Exactly solvable pieces for the mixed-spin (5/2, 1/2) Heisenberg model on a bond-depleted kagome lattice, J = (1, 1, 2/3)

Spins 5/2 (A sites) and 1/2 (B sites) sit on an infinite kagome lattice with 1/6 of its bonds removed. Its 2D cell has nine sites (A1 to A3, B1 to B6), and B4(0,−1) is B4 shifted by (0,−1) cells. Each cell's 15 bonds form three symmetry classes:
class 1, J₁ = 1: A1–B1, A1–B3, A2–B2, A2–B4(0,−1), A3–B5(−1,1), A3–B6 (making three-site paths)
class 2, J₂ = 1: A1–A2(1,0), A1–A3(1,0), A2–A3 (making triangles)
class 3, J₃ = 2/3: B1–B2, B1–B5, B2–B5, B3–B4, B3–B6, B4–B6 (making triangles)
H = Σ J Sᵢ·Sⱼ counts each bond once, with ħ = 1. Bound the ground-state energy per site, e.

Decimal bounds are rounded outwards (lower ones down, upper ones up). Gaps and percentages come from the printed numbers.

Let cₖ be the mean of ⟨S·S⟩ over class k. The classes have 2/3, 1/3 and 2/3 bonds per site, so e = (2/3)c₁ + (1/3)c₂ + (4/9)c₃. An operator inequality on a small piece, averaged over its symmetry copies, constrains c₁, c₂ and c₃ in any state. Minimizing e under such constraints gives a lower bound. A piece's sites are numbered as listed, and a sum of spins shares its letter with its quantum number.

Single bonds allow −7/4 ≤ c₁ ≤ 5/4 for spins 1/2 and 5/2, −35/4 ≤ c₂ ≤ 25/4 for spins 5/2 and 5/2 and −3/4 ≤ c₃ ≤ 1/4 for spins 1/2 and 1/2, so e ≥ −53/12, with the optimum c = (−7/4, −35/4, −3/4).

Stars.
(a) On the two-arm star {B1, B2, A1}, K = S₂+S₃ and T = S₁+K give S₁·K = (1/2)T(T+1) − (1/2)K(K+1) − 3/8, with minimum −2 at (K, T) = (3, 5/2) (next −3/2 at (2, 3/2), then 1 at (2, 5/2)). Its bonds 1–3 (class 1) and 1–2 (class 3) give c₁ + c₃ ≥ −2, which the last optimum's −5/2 violates.
(b) On the three-arm star {B1, B2, B5, A1}, K = S₂+S₃+S₄ and T = S₁+K give S₁·K = (1/2)T(T+1) − (1/2)K(K+1) − 3/8, with minimum −9/4 at (K, T) = (7/2, 3) (next −7/4 at (5/2, 2), then −5/4 at (3/2, 1)). Its bonds 1–4 (class 1) and 1–2, 1–3 (class 3) give c₁ + 2c₃ ≥ −9/4, which the last optimum's −13/4 violates.
(c) On the four-arm star {A1, B1, B3, A2(1,0), A3(1,0)}, K = S₂+S₃+S₄+S₅ and T = S₁+K give S₁·K = (1/2)T(T+1) − (1/2)K(K+1) − 35/8, with minimum −35/2 at (K, T) = (6, 7/2) (next −15 at (5, 5/2), then −13 at (6, 9/2)). Its bonds 1–2, 1–3 (class 1) and 1–4, 1–5 (class 2) give 2c₁ + 2c₂ ≥ −35/2, which the last optimum's −21 violates.
By (a), (b) and (c), e = (2/9)(c₁ + c₃) + (1/9)(c₁ + 2c₃) + (1/6)(2c₁ + 2c₂) ≥ −4/9 − 1/4 − 35/12 = −65/18, now at c = (−7/4, −7, −1/4).

Simplices.
(d) On the triangle {A1, A2(1,0), A3(1,0)}, T = S₁+S₂+S₃ gives S₁·S₂ + S₁·S₃ + S₂·S₃ = (1/2)T(T+1) − 105/8, with minimum −51/4 at T = 1/2 (next −45/4 at 3/2, then −35/4 at 5/2). Its three bonds of class 2 give 3c₂ ≥ −51/4, which the last optimum's −21 violates.
By c₁ ≥ −7/4, (a) and (d), e = (2/9)c₁ + (4/9)(c₁ + c₃) + (1/9)(3c₂) ≥ −7/18 − 8/9 − 17/12 = −97/36, now at c = (−7/4, −17/4, −1/4).

Pieces with weighted inner bonds.
(e) On the tailed triangle {B1, A1, B2, B5}, K = S₃+S₄, L = S₂+K and T = S₁+L give 2S₁·L + S₃·S₄ = T(T+1) − L(L+1) + (1/2)K(K+1) − 3/2, with minimum −17/4 at (K, L, T) = (0, 5/2, 2) and (1, 7/2, 3) (next −13/4 at (1, 5/2, 2)). Its bonds 1–2 (class 1) and 1–3, 1–4, 3–4 (class 3), counted with their weights, give 2c₁ + 5c₃ ≥ −17/4, which the last optimum's −19/4 violates.
(f) On the 5-site piece {A1, B1, B3, A2(1,0), A3(1,0)}, K = S₄+S₅, L = S₂+S₃+K and T = S₁+L give 6S₁·L + 5S₄·S₅ = 3T(T+1) − 3L(L+1) + (5/2)K(K+1) − 70, with minimum −355/4 at (K, L, T) = (2, 3, 1/2) and (3, 4, 3/2) (next −335/4 at (4, 5, 5/2)). Its bonds 1–2, 1–3 (class 1) and 1–4, 1–5, 4–5 (class 2), counted with their weights, give 12c₁ + 17c₂ ≥ −355/4, which the last optimum's −373/4 violates.
By c₁ ≥ −7/4, (e) and (f), e = (194/765)c₁ + (4/45)(2c₁ + 5c₃) + (1/51)(12c₁ + 17c₂) ≥ −679/1530 − 17/45 − 355/204 = −871/340, now at c = (−7/4, −271/68, −3/20).

Trial states give upper bounds.
Point the spins in a plane, with A1 at 0°, A2 at 120°, A3 at 240°, B1 at 180°, B2 at 300°, B3 at 180°, B4 at 300°, B5 at 60°, B6 at 60° in every cell. Then c₁ = (5/4)cos 180°, c₂ = (25/4)cos 120° and c₃ = (1/4)cos 120°, so e ≤ −139/72 < −1.9305.
Put A3, B1, B2, B3 and B4 down and A1, A2, B5 and B6 up in every cell. Then 6 of 6, 2 of 3 and 4 of 6 bonds are antiparallel, so c = (−5/4, −25/12, −1/12) and e ≤ −169/108 < −1.5648.
On each antiparallel bond, with i up and j down, now apply exp(−2iθ SˣᵢSʸⱼ), and write s = sin θ, u = cos θ. These gates commute, and a partner of spin S shortens a site's mean spin by u^(2S). Summing 2S over a site's partners gives m = 7 (A1, A2, B5, B6), 12 (A3) and 6 (B1, B2, B3, B4). With g = uᵐ⁻¹, a gated bond's ⟨S·S⟩ is multiplied by gᵢgⱼ + s(gᵢ + gⱼ), and any other's by u^(2S) for each partner that its ends don't share:
  c₁ = −(5/6)u¹¹ − (5/12)u¹⁷ − (5/6)su⁵ − (5/4)su⁶ − (5/12)su¹¹
  c₂ = (25/12)u⁴ − (25/6)u¹⁷ − (25/6)su⁶ − (25/6)su¹¹
  c₃ = (1/12)u¹⁰ − (1/6)u¹¹ − (1/6)su⁵ − (1/6)su⁶
At s = 0.13, c ≈ (−1.4268, −2.5991, −0.1166) and e ≤ −1.8693.
Or isolate the 5-site piece {A1, B1, B3, A2(1,0), A3(1,0)} and the bonds {B2, B5} and {B4, B6}, repeated in every cell. Rotation-averaged ground states make all other bonds vanish. On {A1, B1, B3, A2(1,0), A3(1,0)}, K = S₄+S₅, L = S₂+S₃+K and T = S₁+L give S₁·L + S₄·S₅ = (1/2)T(T+1) − (1/2)L(L+1) + (1/2)K(K+1) − 105/8, with minimum −63/4 at (K, L, T) = (2, 3, 1/2). So e ≤ (−63/4 − 2 × 1/2)/9 = −67/36 < −1.8611.

Each row keeps the pieces above it, except in the last column. Gaps run from the exact fractions above to the −139/72 of the coplanar state, relative to its magnitude.
pieces added | inequalities kept for these pieces (the strongest for each left side) | e ≥ | gap | e ≥ from these and single bonds
single bonds | 6 | −4.4167 | 129% | −4.4167
stars | 8 | −3.6112 | 87% | −3.6112
simplices | 2 | −2.6945 | 40% | −2.6945
pieces with weighted inner bonds | 24 | −2.5618 | 33% | −2.5618
The last column also rests on:
  3c₃ ≥ −3/4, from equal weights on the triangle {B1, B2, B5}
  for simplices, e = (2/3)c₁ + (1/9)(3c₂) + (4/27)(3c₃) ≥ −7/6 − 17/12 − 1/9 = −97/36
Of the inequalities kept in all rows together, 27 aren't printed above, as no bound in the table needs them.

So −2.5618 ≤ e ≤ −1.9305. The coplanar state, with c = (−5/4, −25/8, −1/8), leaves slack 1/2 in c₁ ≥ −7/4, 9/8 in (e) and 165/8 in (f). Multiplied by 194/765, 4/45 and 1/51, that is 20%, 16% and 64% of the gap of 3863/6120. With e ≤ −139/72, single bonds and the lettered inequalities force c₁ ≤ −0.278; −4.250 ≤ c₂ ≤ −2.091; c₃ ≥ −0.739.

Varying J₃ alone also uses:
  3c₃ ≥ −3/4, as above
The bound is then a broken line:
J₃ | optimal c | e ≥
0 to 55/34 | (−7/4, −271/68, −3/20) | −509/204 − (1/10)J₃
55/34 to 2 | (−3/2, −283/68, −1/4) | −487/204 − (1/6)J₃